Bosons with three-body repulsion on the Lieb lattice at filling 1

Each site of the infinite Lieb lattice (A sites at the corners of squares and B sites on their edges) holds any number of bosons, n = b†b. An A site (1/3 of all) has 4 neighbours, and a B site has 2 neighbours.
H = −Σ_⟨ij⟩ K_ij + Σ u_i, with K_ij = b_i†b_j + h.c. and u = −(5/2)n(n − 1) + (20/3)n(n − 1)(n − 2).
Bound e, the lowest energy per site at mean density ⟨n⟩ = 1.

Bounds and percentage ranges are rounded outwards (lower ends down, upper ends up), and the tail's coefficients down. Gaps and other percentages come from the printed numbers.

Anderson's bound writes H as a sum of overlapping cluster Hamiltonians h, each at least its lowest level. A chemical potential handles the density: replacing u by v = u + 2.7n shifts e by 2.7. Each h conserves N = Σ n, so small N can be diagonalized (levels at or near the minimum are rounded down, to certified floors). For the tail of large N, h is bounded by a sum of one-site floors, since ±K_ij ≤ n_i + n_j.
A bond, from A to B, has h = −K₁₂ + ¼v₁ + ½v₂. On |0, 2⟩, |1, 1⟩, |2, 0⟩ it is [0.2, −√2, 0; −√2, 2.025, −√2; 0, −√2, 0.1]. For N = 0…4 the lowest levels are 0, −0.043, −1.1228, −1.094, −0.629. For whole n the floor is (5/3)n³ − 5.625n² + (109/30)n ≥ 8n − 18.725 on A and (10/3)n³ − 11.25n² + (124/15)n ≥ 8n − 17.8 on B, so h ≥ 8N − 36.525, which is at least 3.475 from N = 5 on. So e ≥ −2.7 + 4/3 × (−1.1228) ≥ −4.198.

For the star of bonds around an A site, let h be u + 3.27n at the centre, plus the mean of 2u + 6.54n − 4K over its 4 neighbours. For N = 0…7 the lowest levels are 0, 0.292, −0.933, −1.094, −1.3768, −1.3759, −1.344, −1.066, and none is below −0.716 from there to N = 10. For whole n the floor is (20/3)n³ − 22.5n² + 15.103n ≥ 15n − 36.461 on the centre and (10/3)n³ − 11.25n² + 8.5516n ≥ 15n − 31.231 on each of 4 tips, so h ≥ 15N − 161.385, which is at least 3.615 from N = 11 on. The stars add up to H with u replaced by u + 3.27n, so e ≥ −3.27 + 1/3 × (−1.3768) ≥ −3.729.

Trial states bound e from above. The best Gutzwiller product of one-site states that was found has probabilities P(0), P(1), … ≈ 0.234, 0.374, 0.383, 0.009, <0.001, … with |⟨b⟩| = 0.93 on A, and 0.392, 0.301, 0.304, 0.003, <0.001, … with |⟨b⟩| = 0.82 on B. From its unrounded amplitudes, on-site energy −1.5409 and hopping −2.033 give e ≤ −3.573. Products of clusters of 2 and 1 sites, holding 1/4 of the bonds, give −3.591. Those of 4 sites, holding 9/16 of the bonds, give −3.616.

In the table, a cluster's bonds first have equal weights within a class, each with its share of its ends. Then each u, n and bond gets its own weight. The chemical potential is optimized for every entry. Sectors up to the listed N (lower for a row's smaller clusters) are certified one by one, on symmetric states, which hold the lowest level by Perron–Frobenius. A double star is a bond and every bond that touches it. Gaps from the reweighted bounds to −3.616 are relative to T = 2.07, the size of the hopping energy in the cluster product.
clusters | sites | N ≤ | states in the largest sector | e ≥ (equal) | e ≥ (reweighted) | gap | seconds
bonds | 2 | 24 | 25 | −4.196 | −4.196 | 28% | 0.05
stars | 5, 3 | 13 | 194 | −3.808 | −3.729 | 5.5% | 0.2
double stars | 6 | 15 | 3771 | −3.752 | −3.726 | 5.3% | 2

Once averaged over the lattice's symmetries, a state has the same ⟨n⟩, ⟨u⟩ and ⟨K⟩ throughout each class, and reweighting exploits that. The optimum of the equally weighted double stars has these uncertified averages:
part | averages | its best share of the class's u or K
α: 1 B site of degree 2 | ⟨n⟩ = 0.91, ⟨u⟩ = −1.44 | 0.29
β: 1 A site of degree 4 | ⟨n⟩ = 1.21, ⟨u⟩ = −1.84 | 0.98
γ: 3 B sites of degree 1 | ⟨n⟩ = 0.87, ⟨u⟩ = −1.34 | 0.71
δ: 1 A site of degree 1 | ⟨n⟩ = 1.30, ⟨u⟩ = −2.17 | 0.02
1 bond α–β | ⟨K⟩ = 1.52 | 0.26
3 bonds β–γ | ⟨K⟩ = 1.64 | 0.71
1 bond α–δ | ⟨K⟩ = 1.80 | 0.03
After reweighting, ⟨u⟩ = −1.40 on B sites, ⟨u⟩ = −1.81 on A sites and ⟨K⟩ = 1.64 on bonds. Leaving the weights of n, of u or of the bonds unoptimized gives −3.735, −3.737 or −3.749. With all weights free, also making equivalent sites agree on every P(n) up to n = 4 adds nothing visible. At the reweighted optimum (−3.726) the 6-site cluster has N = 6. Thus −3.726 ≤ e ≤ −3.616, and the Gutzwiller bound is too high by 2.0% to 7.4% of T.

With the hopping scaled by s, using reweighted double stars:
s | e ≥ | Gutzwiller e ≤ | its largest |⟨b⟩|
1/4 | −2.560 | −2.499 | 0
1/2 | −2.785 | −2.678 | 0.80
3/4 | −3.205 | −3.088 | 0.89
5/4 | −4.290 | −4.098 | 0.95
3/2 | −4.878 | −4.646 | 0.97
2 | −6.096 | −5.791 | 1.00
As e is concave in s, the true hopping energy at s = 1 is at least (−6.096 + 3.616)/1 = −2.48 and at most (−3.616 + 2.785)/0.5 = −1.662.